Squares of spin sums for a Heisenberg magnet on two tetrahedra that share an edge

Site i has spin sᵢ and spin vector Sᵢ (ħ = 1). Enclose the lowest eigenvalue E₀ of
  (a) H = S₁·S₂ + 3S₁·S₃ + 3S₁·S₄ + 3S₂·S₃ + 3S₂·S₄ + S₃·S₄ + 3S₃·S₅ + 3S₃·S₆ + 3S₄·S₅ + 3S₄·S₆ + S₅·S₆, with all spins 5/2
  (b) H = 5S₁·S₂ + 2S₁·S₃ + 2S₁·S₄ + 2S₂·S₃ + 2S₂·S₄ + 3S₃·S₄ + 2S₃·S₅ + 2S₃·S₆ + 2S₄·S₅ + 2S₄·S₆ + 5S₅·S₆, with all spins 5/2
  (c) H = S₁·S₂ + S₁·S₃ + S₁·S₄ + S₂·S₃ + S₂·S₄ + S₃·S₄ + S₃·S₅ + S₃·S₆ + S₄·S₅ + S₄·S₆ + S₅·S₆, with all spins 5/2

(a) Each Sᵢ² is a number, so any diagonal may be added to the matrix of couplings. The diagonal (5, 5, 11, 11, 5, 5) makes it positive semidefinite:
  2H + 5S₁² + 5S₂² + 11S₃² + 11S₄² + 5S₅² + 5S₆² = (1/5)(5S₁ + S₂ + 3S₃ + 3S₄)² + (6/5)(2S₂ + S₃ + S₄)² + (1/5)(3S₃ + 3S₄ + 5S₅ + S₆)² + (6/5)(S₃ + S₄ + 2S₆)² + 5(S₃ − S₄)².
So E₀ ≥ −[5·(35/4) + 5·(35/4) + 11·(35/4) + 11·(35/4) + 5·(35/4) + 5·(35/4)]/2 = −735/4 = −183.75. Not every square can vanish:
  (2S₂ + S₃ + S₄)² ≥ 5. With A = S₂ and B = S₃ + S₄ it equals 2(A + B)² + 2A² − B², which is least when A + B, A and B have the spins 3/2, 5/2 and 4.
  (S₃ + S₄ + 2S₆)² ≥ 5. With A = S₃ + S₄ and B = S₆ it equals 2(A + B)² − A² + 2B², which is least when the spins are 3/2, 4 and 5/2.
  (S₃ − S₄)² ≥ 5. With A = S₃ and B = S₄ it equals −(A + B)² + 2A² + 2B², which is least when the spins are 5, 5/2 and 5/2.
This adds [(6/5)·5 + (6/5)·5 + 5·5]/2, and E₀ ≥ −661/4 = −165.25.

For an upper bound, take coherent spins in a plane, with sites 1 to 6 at 0°, 0°, 180°, 180°, 0°, 0°. Each bond gives its coupling times sᵢsⱼ times a cosine. Leaving out any zeros, ⟨H⟩ = 25/4 + (75/4)·(−1) + (75/4)·(−1) + (75/4)·(−1) + (75/4)·(−1) + 25/4 + (75/4)·(−1) + (75/4)·(−1) + (75/4)·(−1) + (75/4)·(−1) + 25/4 = −525/4 = −131.25. For classical vectors of lengths sᵢ the same identity gives H ≥ −525/4, so this is a classical ground state.

To do better, take the state with
  S₁ + S₂ + S₅ + S₆ (spin 10) and S₃ + S₄ (spin 5) coupled to spin 5 up, with scalar product −55 and ⟨S₁ᶻ⟩ = ⟨S₂ᶻ⟩ = ⟨S₅ᶻ⟩ = ⟨S₆ᶻ⟩ = 55/24, ⟨S₃ᶻ⟩ = ⟨S₄ᶻ⟩ = −25/12
In a group of sites at its largest spin p, Sᵢ acts as sᵢ/p times the group's spin, and an inner bond gives sᵢsⱼ. The moments follow from a rule: if spins p and q are coupled to total spin S with Sᶻ = S, the first has the mean z component [S(S+1) + p(p+1) − q(q+1)]/(2S + 2). This gives ⟨H⟩ = 25/4 + 3·(−55/8) + 3·(−55/8) + 3·(−55/8) + 3·(−55/8) + 25/4 + 3·(−55/8) + 3·(−55/8) + 3·(−55/8) + 3·(−55/8) + 25/4 = −585/4 = −146.25.

Hence −165.25 ≤ E₀ ≤ −146.25, a gap of 13% of the trial energy's depth below the spectrum's mean (at 0).

(b) The diagonal (5, 5, 3, 3, 5, 5) makes the couplings positive semidefinite:
  2H + 5S₁² + 5S₂² + 3S₃² + 3S₄² + 5S₅² + 5S₆² = (1/5)(5S₁ + 5S₂ + 2S₃ + 2S₄)² + (1/5)(2S₃ + 2S₄ + 5S₅ + 5S₆)² + (7/5)(S₃ + S₄)².
So E₀ ≥ −[5·(35/4) + 5·(35/4) + 3·(35/4) + 3·(35/4) + 5·(35/4) + 5·(35/4)]/2 = −455/4 = −113.75.

For an upper bound, take coherent spins in a plane, with sites 1 to 6 at 0°, 180°, 120°, 300°, 300°, 120°. Then ⟨H⟩ = (125/4)·(−1) + (25/2)·(−1/2) + (25/2)·(1/2) + (25/2)·(1/2) + (25/2)·(−1/2) + (75/4)·(−1) + (25/2)·(−1) + 25/2 + 25/2 + (25/2)·(−1) + (125/4)·(−1) = −325/4 = −81.25. For classical vectors the same identity gives H ≥ −325/4, so this is a classical ground state.

To do better, take the state with
  the singlets S₁·S₂ = S₃·S₄ = S₅·S₆ = −35/4
A bond between separate factors of the state gives ⟨Sᵢᶻ⟩⟨Sⱼᶻ⟩. This gives ⟨H⟩ = 5·(−35/4) + 3·(−35/4) + 5·(−35/4) = −455/4 = −113.75. The bounds meet, so E₀ = −455/4 = −113.75.

(c) The diagonal (1, 1, 3, 3, 1, 1) makes the couplings positive semidefinite:
  2H + S₁² + S₂² + 3S₃² + 3S₄² + S₅² + S₆² = (S₁ + S₂ + S₃ + S₄)² + (1/2)(2S₃ + S₅ + S₆)² + (1/2)(2S₄ + S₅ + S₆)².
So E₀ ≥ −[35/4 + 35/4 + 3·(35/4) + 3·(35/4) + 35/4 + 35/4]/2 = −175/4 = −43.75. Also
  (2S₃ + S₅ + S₆)² ≥ 5. With A = S₃ and B = S₅ + S₆ it equals 2(A + B)² + 2A² − B², which is least when the spins are 3/2, 5/2 and 4.
  (2S₄ + S₅ + S₆)² ≥ 5. With A = S₄ and B = S₅ + S₆ it equals 2(A + B)² + 2A² − B², which is least when the spins are 3/2, 5/2 and 4.
This adds [(1/2)·5 + (1/2)·5]/2, and E₀ ≥ −165/4 = −41.25.

For an upper bound, take coherent spins in a plane, with sites 1 to 6 at 0°, 0°, 180°, 180°, 0°, 0°. Then ⟨H⟩ = 25/4 + (25/4)·(−1) + (25/4)·(−1) + (25/4)·(−1) + (25/4)·(−1) + 25/4 + (25/4)·(−1) + (25/4)·(−1) + (25/4)·(−1) + (25/4)·(−1) + 25/4 = −125/4 = −31.25. For classical vectors the same identity gives H ≥ −125/4, so this is a classical ground state.

To do better, take the state with
  S₁ + S₂ + S₅ + S₆ (spin 10) and S₃ + S₄ (spin 5) coupled to spin 5 up, with scalar product −55 and ⟨S₁ᶻ⟩ = ⟨S₂ᶻ⟩ = ⟨S₅ᶻ⟩ = ⟨S₆ᶻ⟩ = 55/24, ⟨S₃ᶻ⟩ = ⟨S₄ᶻ⟩ = −25/12
This gives ⟨H⟩ = 25/4 − 55/8 − 55/8 − 55/8 − 55/8 + 25/4 − 55/8 − 55/8 − 55/8 − 55/8 + 25/4 = −145/4 = −36.25.

Hence −41.25 ≤ E₀ ≤ −36.25, a gap of 14% of the trial energy's depth below the spectrum's mean (at 0).